From density inequalities to an energy bound: the radium atom

The radium atom has 88 electrons and a fixed nucleus, with H = Σᵢ(−½∇ᵢ² − 88/rᵢ) + W (continuum, nonrelativistic, atomic units), where W sums 1/rᵢⱼ over 3828 pairs. A state with density ρ has kinetic energy T ≥ K∫ρ^(5/3) with K = 2.235 (Lieb–Thirring, with Frank, Hundertmark, Jex and Nam's constant), and ⟨W⟩ ≥ D(ρ) − C∫ρ^(4/3) with C = 1.68 (Lieb–Oxford), where D is the Hartree energy. Use them to bound Ra's lowest energy E.

Bounds are rounded outwards (lower ones down, upper ones up). Gaps and percentages come from the printed numbers.

The Hartree–Fock determinant [Rn] 7s² ¹S gives E ≤ −23094. It has T = 23094 against K∫ρ^(5/3) = 17176, and a repulsion 401 below its Hartree energy against the allowance C∫ρ^(4/3) = 879 (ρ spherically averaged). So Lieb–Thirring gives away 5918, or 26% of T, and Lieb–Oxford 478.

Without W, Lieb–Thirring gives E ≥ −1.471 × 88² × 88^(1/3) ≥ −50669, where the exact shells give −88²(2/2 + 8/8 + 18/18 + 32/32 + 28/50) ≥ −35313. To keep W, use D(ρ) ≥ ∫Vρ − D(σ), which drops D(ρ − σ) ≥ 0. Here σ is a sum of Gaussians of charges q and radii a, with the potential V = Σq erf(r/a)/r. Then E ≥ 88μ − D(σ) + ∫min[Kρ^(5/3) − Cρ^(4/3) − (88/r − V + μ)ρ], minimized over ρ at each point. With (q, a) = (2.6, 0.012), (13.8, 0.057), (34.7, 0.19), (34.4, 0.61) and μ = −1.5, E ≥ −35181. That beats the bare shells by 132.

Instead, apply Lieb–Thirring only to a share ε of T, just to tame the concave term, and keep the rest exact. As f(ρ) = εKρ^(5/3) − Cρ^(4/3) ≥ −C²ρ/(4εK), that costs about εT + 88C²/(4εK) = 23094ε + 27.8/ε, which suggests ε ≈ 0.035. The full bound is best at ε = 0.034, which leaves 88 electrons in h = −0.483∇² − 88/r + V − C²/(0.136K), a shift of about 9.29. Then (q, a) = (1.3, 0.0098), (5.5, 0.039), (16.5, 0.11), (38.1, 0.32), (24.3, 1.1) gives D(σ) ≤ 9181.66 (the unrounded sum of self-energies near 68.8, 309, 987, 1810, 214 and cross terms near 201, 219, 175, 32.4, 877, 733, 137, 2096, 409, 912) and, per electron, the lower bounds 1s² −3455.93, 2s² −594.84, 2p⁶ −573.43, 3s² −151.83, 3p⁶ −141.73, 3d¹⁰ −123.05, 4s² −42.56, 4p⁶ −38.10, 4d¹⁰ −29.90, 4f¹⁴ −18.72, 5s² −15.94, 5p⁶ −14.32, 5d¹⁰ −11.59, 6s² −10.13, 6p⁶ −9.85, 7s² −9.62, so E ≥ −15133.76 − 9181.66 ≥ −24316.

A better line under f is a tangent to its convex envelope g, taken at the local value of σ: f(ρ) ≥ g(σ) + g′(σ)(ρ − σ). For ε = 0.051, g = f above ρ = (C/(2εK))³ = 400, where the determinant has about 23 electrons. Now h = −0.4745∇² − 88/r + V + g′(σ), with (q, a) = (0.19, 0.0052), (1.2, 0.012), (5.5, 0.041), (15.8, 0.11), (38.2, 0.31), (24.8, 1.1). The tables give its terms at a few radii (adding V's parts as rounded), and then its filled levels beside the unscreened ones.

r | σ | V | g′(σ)
0.01 | 84100 | 19 + 91 + 148 + 162 + 139 + 25 = 584 | 267
0.03 | 10800 | 6 + 40 + 128 + 158 + 139 + 25 = 496 | 43.3
0.1 | 1180 | 2 + 12 + 55 + 127 + 134 + 25 = 355 | −2.46
0.3 | 94.6 | 0.6 + 4.0 + 18.3 + 52.7 + 105.5 + 24.8 = 205.9 | −6.19
1 | 1.47 | 0.2 + 1.2 + 5.5 + 15.8 + 38.2 + 19.9 = 80.8 | −6.19
3 | 0.00197 | 0.06 + 0.40 + 1.83 + 5.27 + 12.73 + 8.27 = 28.56 | −6.19
10 | under 0.001 | 0.02 + 0.12 + 0.55 + 1.58 + 3.82 + 2.48 = 8.57 | −6.19

subshell | electrons | −88²/(1.898n²) | determinant's orbital energy | level ≥
1s | 2 | −4080 | −3389 | −3317.34
2s | 2 | −1020 | −588 | −578.36
2p | 6 | −1020 | −567 | −560.00
3s | 2 | −453 | −148 | −147.69
3p | 6 | −453 | −138 | −138.72
3d | 10 | −453 | −119 | −121.85
4s | 2 | −255 | −37.3 | −39.67
4p | 6 | −255 | −32.7 | −35.51
4d | 10 | −255 | −24.2 | −27.68
4f | 14 | −255 | −12.4 | −16.72
5s | 2 | −163 | −8.25 | −13.15
5p | 6 | −163 | −6.45 | −11.58
5d | 10 | −163 | −3.30 | −8.86
6s | 2 | −113 | −1.37 | −7.09
6p | 6 | −113 | −0.820 | −6.79
7s | 2 | −83.3 | −0.149 | −6.54

With D(σ) ≤ 9165.49 (the unrounded sum of self-energies near 2.77, 47.9, 294, 905, 1878, 223 and cross terms near 19.7, 28.5, 30.8, 26.4, 4.83, 174, 193, 167, 30.5, 835, 758, 140, 2070, 400, 935) and ∫[σg′(σ) − g(σ)] ≤ 349.13, E ≥ −14553.26 − 9165.49 − 349.13 ≥ −24068. Other shares, with σ refitted, give:

ε | constant shift: E ≥ | tangent: E ≥ | gain
0.01 | −25707 | −25703 | 4
0.03 | −24327 | −24191 | 136
0.1 | −25499 | −24257 | 1242
0.2 | −28513 | −24887 | 3626

Evaluating each step in the determinant splits the gap (uncertified):

step | constant, ε = 0.034 | tangent, ε = 0.051
Lieb–Oxford | 478 | 478
Lieb–Thirring on εT | 201 | 302
replacing f by a line | 522 | 179
D(ρ − σ) | 4 | 4
the rest (orbital relaxation, mesh and rounding) | 17 | 11

The pointwise, constant and tangent bounds miss the determinant by 52%, 5.3% and 4.2% of its energy. In the last, Lieb–Oxford causes 49% of the gap. The bound −24068 closes 92% of the bare shells' gap. Onsager's smearing, which needs no share of T, gives the best bound, E ≥ −23484. The pointwise, constant and tangent bounds took 0.5, 1 and 6 seconds, but the constant one started from the σ of Onsager's bound, which took 5.